Magnetization curves of an Ising model on the hcp lattice, with J₁, J₁′, J₂, J₄ and J₄′

The infinite hcp lattice consists of the integer points (x, y, z) with x − y ≡ 0 mod 3 for even z and x − y ≡ 1 mod 3 for odd z, with metric R² = x² + xy + y² + 2z². Each site has a spin σ = ±1, and H = Σ J σᵢσⱼ, counting each pair once, with couplings labelled by symmetry class.

class | R² | example | pairs per site
1 | 3 | (0,0,0) to (1,1,0), Δz = 0 | 3
1′ | 3 | (0,0,0) to (1,0,1), Δz = ±1 | 3
2 | 6 | (0,0,0) to (0,2,1) | 3
4 | 9 | (0,0,0) to (2,1,1), Δz = ±1 | 6
4′ | 9 | (0,0,0) to (3,0,0), Δz = 0 | 3

Bound the least energy per site E₀ at each magnetization M from 0 to 1, for (J₁, J₁′, J₂, J₄, J₄′) = (8, 6, 3, 1, −2), (5, 5, 4, 3, 1), (3, 2, −2, 3, −3) and (6, 1, 4, −1, 3).

With spatial averages M = ⟨σ⟩ and C = ⟨σᵢσⱼ⟩, the energy per site is E = 3J₁C₁ + 3J₁′C₁′ + 3J₂C₂ + 6J₄C₄ + 3J₄′C₄′. An inequality that holds in every state of a small cluster can be averaged over all the cluster's symmetry images. That makes it a linear constraint on these moments in any configuration, periodic or not. Below, a, b, c, … are the values on a cluster's sites, in order, and brackets give the classes of their pairs. Coexisting domains of two structures attain the chord between their points (M, E). Kanamori's method proves a chord to be E₀ by writing E minus the chord as a sum of nonnegative terms.

For (8, 6, 3, 1, −2), E = 24C₁ + 18C₁′ + 9C₂ + 6C₄ − 6C₄′. A search of periodic cells suggests these structures, with moments (M, C₁, C₁′, C₂, C₄, C₄′):
I: σ = −1 only where 2x + 3z ≡ 0, 1, 5 mod 6 (6-site cell); (0, −1/3, −1/9, −1/9, −1/9, 1); E = −53/3
II: σ = −1 only where y ≡ 0 mod 3 (6-site cell); (1/3, −1/3, 1/9, 1/9, 1/9, 1); E = −31/3
III: σ = −1 only where 2x + 3z ≡ 1 mod 6 (6-site cell); (2/3, 1/3, 1/3, 1/3, 1/3, 1); E = 13
IV: σ = +1 everywhere; (1, 1, 1, 1, 1, 1); E = 51

On the triangle a (0,0,0), b (0,3,0), c (1,0,1) [ac in class 1′; bc in 4; ab in 4′], ⟨(b+c−a)²⟩ = 3 − 2C₁′ + 2C₄ − 2C₄′ ≥ 1, as the sum is odd, so L₁ = 1 − C₁′ + C₄ − C₄′ ≥ 0.
On the triangle a (0,0,0), b (3,0,0), c (0,2,1) [ac in 2; bc in 4; ab in 4′], (b+c−a)² ≥ 1 gives L₂ = 1 − C₂ + C₄ − C₄′ ≥ 0.
On (0,0,0), (1,1,0), (−1,2,0) [all pairs in class 1], (a+b+c)² ≥ 1 gives L₃ = 1 + 3C₁ ≥ 0.
On the regular octahedron a (0,0,0), b (1,1,0), c (−1,2,0), d (1,0,1), e (−1,1,1), f (0,2,1) [ab, ac, bc, de, df, ef in 1; ad, ae, bd, bf, ce, cf in 1′; af, be, cd in 2], ⟨(a+b+c+d+e+f−1)²⟩ = 7 − 12M + 12C₁ + 12C₁′ + 6C₂ ≥ 1, so L₄ = 1 − 2M + 2C₁ + 2C₁′ + C₂ ≥ 0.
Chord I–II is exact, as E − (22M − 53/3) = 4L₁ + 2L₂ + (2/3)L₃ + 11L₄ ≥ 0.
On (0,0,0), (1,1,0) [in class 1], L₅ = ⟨(1−a)(1−b)⟩ = 1 − 2M + C₁ ≥ 0.
On (0,0,0), (3,0,0), (1,0,1) [ac in 1′; bc in 2; ab in 4′], (b+c−a)² ≥ 1 gives L₆ = 1 − C₁′ + C₂ − C₄′ ≥ 0.
On the sites of L₁, (a−b+c)² ≥ 1 gives L₇ = 1 + C₁′ − C₄ − C₄′ ≥ 0.
On a (0,0,0), b (1,1,0), c (−1,2,0), d (1,0,1), e (2,1,1), f (0,2,1) [ab, ac, bc, de, df, ef in 1; ad, bd, be, bf, cf in 1′; af, cd in 2; ae, ce in 4], ⟨(a+b+c+d+e+f−3)²⟩ = 15 − 36M + 12C₁ + 10C₁′ + 4C₂ + 4C₄ ≥ 1, so L₈ = 7 − 18M + 6C₁ + 5C₁′ + 2C₂ + 2C₄ ≥ 0.
Chord II–III is exact, as E − (70M − 101/3) = 2L₅ + (5/3)L₆ + (4/3)L₇ + (11/3)L₈ + 3(1 − C₄′) ≥ 0.
On (0,0,0), (0,2,1) [in class 2], L₉ = ⟨(1−a)(1−b)⟩ = 1 − 2M + C₂ ≥ 0.
On (0,0,0), (1,0,1) [in class 1′], L₁₀ = ⟨(1−a)(1−b)⟩ = 1 − 2M + C₁′ ≥ 0.
Chord III–IV is exact, as E − (114M − 63) = 6L₂ + 24L₅ + 15L₉ + 18L₁₀ ≥ 0.

So in a field, with energy E − hM, M = 0 for 0 < h < 22, M = 1/3 for 22 < h < 70, M = 2/3 for 70 < h < 114 and M = 1 for h > 114. A linear program at fixed M also bounds E₀, starting from the range that the one-site moment leaves each term alone (Fréchet's inequalities). The table gives its bound at the M of I, II and III as larger clusters are admitted, and the worst gap there, relative to the 53/3 by which I beats a random arrangement with the same M, which has E = 0.

M | 0 | 1/3 | 2/3 | gap
each term alone (Fréchet) | −63 | −25 | 13 | 257%
plus L on ≤ 3 sites | −47 | −25 | 13 | 166%
plus L on ≤ 6 sites | −53/3 | −31/3 | 13 | 0

For (5, 5, 4, 3, 1), E = 15C₁ + 15C₁′ + 12C₂ + 18C₄ + 3C₄′. The candidates are:
V: σ = −1 only where z ≡ 0 mod 2 (2-site cell); (0, 1, −1, −1, −1, 1); E = −27
VI: σ = −1 only at (0,0,0), (1,1,0), (0,3,0), with periods (0,0,2), (2,2,0), (−2,4,0) (8-site cell); (1/4, 1/2, −1/2, −1/2, −1/2, 1/2); E = −27/2
VII: σ = −1 only where 2x + 2y + z ≡ 0 mod 4 (4-site cell); (1/2, 1/3, 0, 0, 0, 1/3); E = 6
VIII: σ = −1 only at (0,0,0), with periods (0,0,2), (2,2,0), (−2,4,0) (8-site cell); (3/4, 1/2, 1/2, 1/2, 1/2, 1/2); E = 63/2
IV: M = 1, E = 63

On the tetrahedron a (0,0,0), b (0,3,0), c (−1,1,1), d (2,1,1) [ac in 1′; bd in 2; ad, bc in 4; ab, cd in 4′], ⟨(a+b+c+d−1)²⟩ = 5 − 8M + 2C₁′ + 2C₂ + 4C₄ + 4C₄′ ≥ 1, so L₁₁ = 2 − 4M + C₁′ + C₂ + 2C₄ + 2C₄′ ≥ 0.
On the tetrahedron a (0,0,0), b (−2,1,0), c (1,0,1), d (0,2,1) [ab, cd in 1; ac in 1′; ad in 2; bc, bd in 4], ⟨(a+b+c+d−1)²⟩ = 5 − 8M + 4C₁ + 2C₁′ + 2C₂ + 4C₄ ≥ 1, so L₁₂ = 2 − 4M + 2C₁ + C₁′ + C₂ + 2C₄ ≥ 0.
Chord V–VI is exact, as E − (54M − 27) = 3L₉ + 6L₁₀ + (3/2)L₁₁ + (15/2)L₁₂ ≥ 0.
On (0,0,0), (2,1,1) [in class 4], L₁₃ = ⟨(1−a)(1−b)⟩ = 1 − 2M + C₄ ≥ 0.
On a (0,0,0), b (1,1,0), c (−1,2,0), d (0,3,0), e (1,0,1), f (−1,1,1), g (2,1,1), k (0,2,1) [ab, ac, bc, bd, cd, ef, eg, ek, fk, gk in 1; ae, af, be, bg, bk, cf, ck, dk in 1′; ak, bf, ce, dg in 2; ag, cg, de, df in 4; ad, fg in 4′], ⟨(a+b+c+d+e+f+g+k−3)²⟩ = 17 − 48M + 20C₁ + 16C₁′ + 8C₂ + 8C₄ + 4C₄′ ≥ 1, so L₁₄ = 4 − 12M + 5C₁ + 4C₁′ + 2C₂ + 2C₄ + C₄′ ≥ 0.
Chord VI–VII is exact, as E − (78M − 33) = 6L₉ + 3L₁₀ + 12L₁₃ + 3L₁₄ ≥ 0.
On the sites of L₁₄, ⟨(a+b+c+d+e+f+g+k−5)²⟩ = 33 − 80M + 20C₁ + 16C₁′ + 8C₂ + 8C₄ + 4C₄′ ≥ 1, so L₁₅ = 8 − 20M + 5C₁ + 4C₁′ + 2C₂ + 2C₄ + C₄′ ≥ 0.
Chord VII–VIII is exact, as E − (102M − 45) = 6L₉ + 3L₁₀ + 12L₁₃ + 3L₁₅ ≥ 0.
On (0,0,0), (3,0,0) [in class 4′], L₁₆ = ⟨(1−a)(1−b)⟩ = 1 − 2M + C₄′ ≥ 0.
Chord VIII–IV is exact, as E − (126M − 63) = 15L₅ + 12L₉ + 15L₁₀ + 18L₁₃ + 3L₁₆ ≥ 0.
So M = 0 for 0 < h < 54, M = 1/4 for 54 < h < 78, M = 1/2 for 78 < h < 102, M = 3/4 for 102 < h < 126 and M = 1 for h > 126. At M = 0 the linear program's bound, with Fréchet's inequalities always kept, drops from −27 to −33 without L₁₁. No other single L matters there.

For (3, 2, −2, 3, −3), E = 9C₁ + 6C₁′ − 6C₂ + 18C₄ − 9C₄′. The candidates are:
V: M = 0, E = −18
IX: σ = −1 only where 2x + 3z ≡ 1, 3 mod 6 (6-site cell); (1/3, 1/3, −1/3, −1/3, −1/3, 1); E = −12
III: M = 2/3, E = 0
IV: M = 1, E = 18

On the rhombus a (0,0,0), b (1,1,0), c (0,−1,1), d (1,0,1) [ab, cd in 1; ac, ad, bd in 1′; bc in 4], ⟨(a+b+c+d−1)²⟩ = 5 − 8M + 4C₁ + 6C₁′ + 2C₄ ≥ 1, so L₁₇ = 2 − 4M + 2C₁ + 3C₁′ + C₄ ≥ 0.
On a (2,−1,0), b (0,0,0), c (3,0,0), d (1,1,0), e (−1,2,0), f (0,−1,1), g (1,0,1), k (−1,1,1), l (2,1,1), m (0,2,1) [ab, ac, ad, bd, be, cd, de, fg, fk, gk, gl, gm, km, lm in 1; ag, bf, bg, bk, cl, dg, dl, dm, ek, em in 1′; af, al, bm, cg, dk, eg in 2; ak, am, bl, cm, df, ef, el in 4; ae, bc, fm, kl in 4′; ce, fl in a further class 6, with R² = 12; cf, ck in a further class 7, with R² = 15], ⟨(b+d+e+f+g+l−a−c−k−m−1)²⟩ = 11 − 4M − 4C₁′ − 8C₂ + 14C₄ − 8C₄′ ≥ 1, so L₁₈ = 5 − 2M − 2C₁′ − 4C₂ + 7C₄ − 4C₄′ ≥ 0.
Chord V–IX is exact, as E − (18M − 18) = 3L₄ + (3/4)L₁₃ + (3/2)L₁₇ + (9/4)L₁₈ ≥ 0.
Chord IX–III is exact, as E − (36M − 24) = 6L₂ + (3/2)L₈ + (15/4)L₁₃ + (3/4)L₁₈ ≥ 0.
Chord III–IV is exact, as E − (54M − 36) = 6L₂ + 9L₅ + 3L₇ + 3L₁₀ + 15L₁₃ ≥ 0.
So M = 0 for 0 < h < 18, M = 1/3 for 18 < h < 36, M = 2/3 for 36 < h < 54 and M = 1 for h > 54. At M = 0 the linear program's bound drops from −18 to −202/11 without L₄, −172/9 without L₁₇ and −19 without L₁₈. No other single L matters there.

For (6, 1, 4, −1, 3), E = 18C₁ + 3C₁′ + 12C₂ − 6C₄ + 9C₄′. The candidates are:
X: σ = −1 only where x + y + z ≡ 0 mod 2 (4-site cell); (0, −1/3, 1/3, −1, 1/3, −1/3); E = −22
XI: σ = −1 only where 4x − y ≡ 0, 1, 7, 12 mod 18 (12-site cell); (1/3, −1/9, 1/9, −1/3, 4/9, −1/9); E = −28/3
XII: σ = −1 only at (4,−2,0), (−1,−1,0), (0,0,0), (6,0,0), (2,2,0), (−2,4,0), (0,6,0), (3,−1,1), (1,0,1), (5,1,1), (−3,2,1), (4,3,1), (−1,4,1), (0,5,1), with periods (0,0,2), (5,5,0), (−5,10,0) (50-site cell); (11/25, 1/25, 1/5, −3/25, 13/25, −3/25); E = −108/25
XIII: σ = −1 only at (0,0,0), (1,0,1), with periods (0,0,2), (2,2,0), (−2,4,0) (8-site cell); (1/2, 0, 1/3, 0, 1/3, 0); E = −1
XIV: σ = −1 only where 4x − y ≡ 0, 7 mod 18 (12-site cell); (2/3, 1/3, 1/3, 1/3, 2/3, 1/3); E = 10
IV: M = 1, E = 36

On (0,0,0), (−1,2,0), (2,1,1) [ab in 1; ac, bc in 4], (a+b−c)² ≥ 1 gives L₁₉ = 1 + C₁ − 2C₄ ≥ 0.
On the centred triangle a (0,0,0), b (3,0,0), c (1,1,0), d (0,3,0) [ac, bc, cd in 1; ab, ad, bd in 4′], ⟨(a+b+c+d−1)²⟩ = 5 − 8M + 6C₁ + 6C₄′ ≥ 1, so L₂₀ = 2 − 4M + 3C₁ + 3C₄′ ≥ 0.
On the tetrahedron a (0,0,0), b (1,1,0), c (−1,2,0), d (0,−1,1) [ab, ac, bc in 1; ad in 1′; bd, cd in 4], ⟨(a+b+c−d−1)²⟩ = 5 − 4M + 6C₁ − 2C₁′ − 4C₄ ≥ 1, so L₂₁ = 2 − 2M + 3C₁ − C₁′ − 2C₄ ≥ 0.
Chord X–XI is exact, as E − (38M − 22) = 2L₄ + 10L₉ + 2L₁₉ + 3L₂₀ + L₂₁ ≥ 0.
On the sites of L₄, ⟨(a+b+c+d+e+f−3)²⟩ = 15 − 36M + 12C₁ + 12C₁′ + 6C₂ ≥ 1, so L₂₂ = 7 − 18M + 6C₁ + 6C₁′ + 3C₂ ≥ 0.
On a (2,−1,0), b (0,0,0), c (3,0,0), d (1,1,0), e (−1,2,0), f (2,2,0), g (0,3,0), k (1,0,1), add these lines, whose means follow the arrows:
  f + g − 6d − 7(a + b + c + e) − 8k → −40M
  2(ab + ac + ad + bd + be + cd + de) − (cf + eg) → 12C₁
  3(ak + bk) + 2dk → 8C₁′
  3(ck + ek) → 6C₂
  −(fk + gk) → −2C₄
  3(ae + bc) → 6C₄′
  2ce − (ag + bf) → 0, in class 6
Over 2⁸ states the least sum is −18, so L₂₃ = 9 − 20M + 6C₁ + 4C₁′ + 3C₂ − C₄ + 3C₄′ ≥ 0.
Chord XI–XII is not proved: E − (47M − 301/12) = (155/16)L₉ + (7/4)L₁₉ + (11/4)L₂₀ + (9/8)L₂₁ + (25/48)L₂₂ + (1/4)L₂₃ ≥ 0 falls 1/12 short, at moments (5/12, 0, 1/6, −1/6, 1/2, −1/9) for which no structure was found.
Chord XII–XIII is exact, as E − ((166/3)M − 86/3) = 8L₉ + 2L₁₆ + L₂₀ + (7/3)L₂₁ + (4/3)L₂₃ ≥ 0.
Chord XIII–XIV is exact, as E − (66M − 34) = 3L₅ + 9L₉ + 9L₁₆ + 3L₂₁ + L₂₂ ≥ 0.
Chord XIV–IV is exact, as E − (78M − 42) = 9L₅ + 12L₉ + 6L₁₀ + 9L₁₆ + 3L₂₁ ≥ 0.
So M = 0 for 0 < h < 38, M = 1/2 for 166/3 < h < 66, M = 2/3 for 66 < h < 78 and M = 1 for h > 78. This leaves out the structures next to an unproved chord. At M = 0 the linear program's bound drops from −22 to −47/2 without L₄, −24 without L₁₉ and −28 without L₂₀. No other single L matters there.

The searches whose results were kept took 0.3 s, with candidate clusters and inequalities already listed.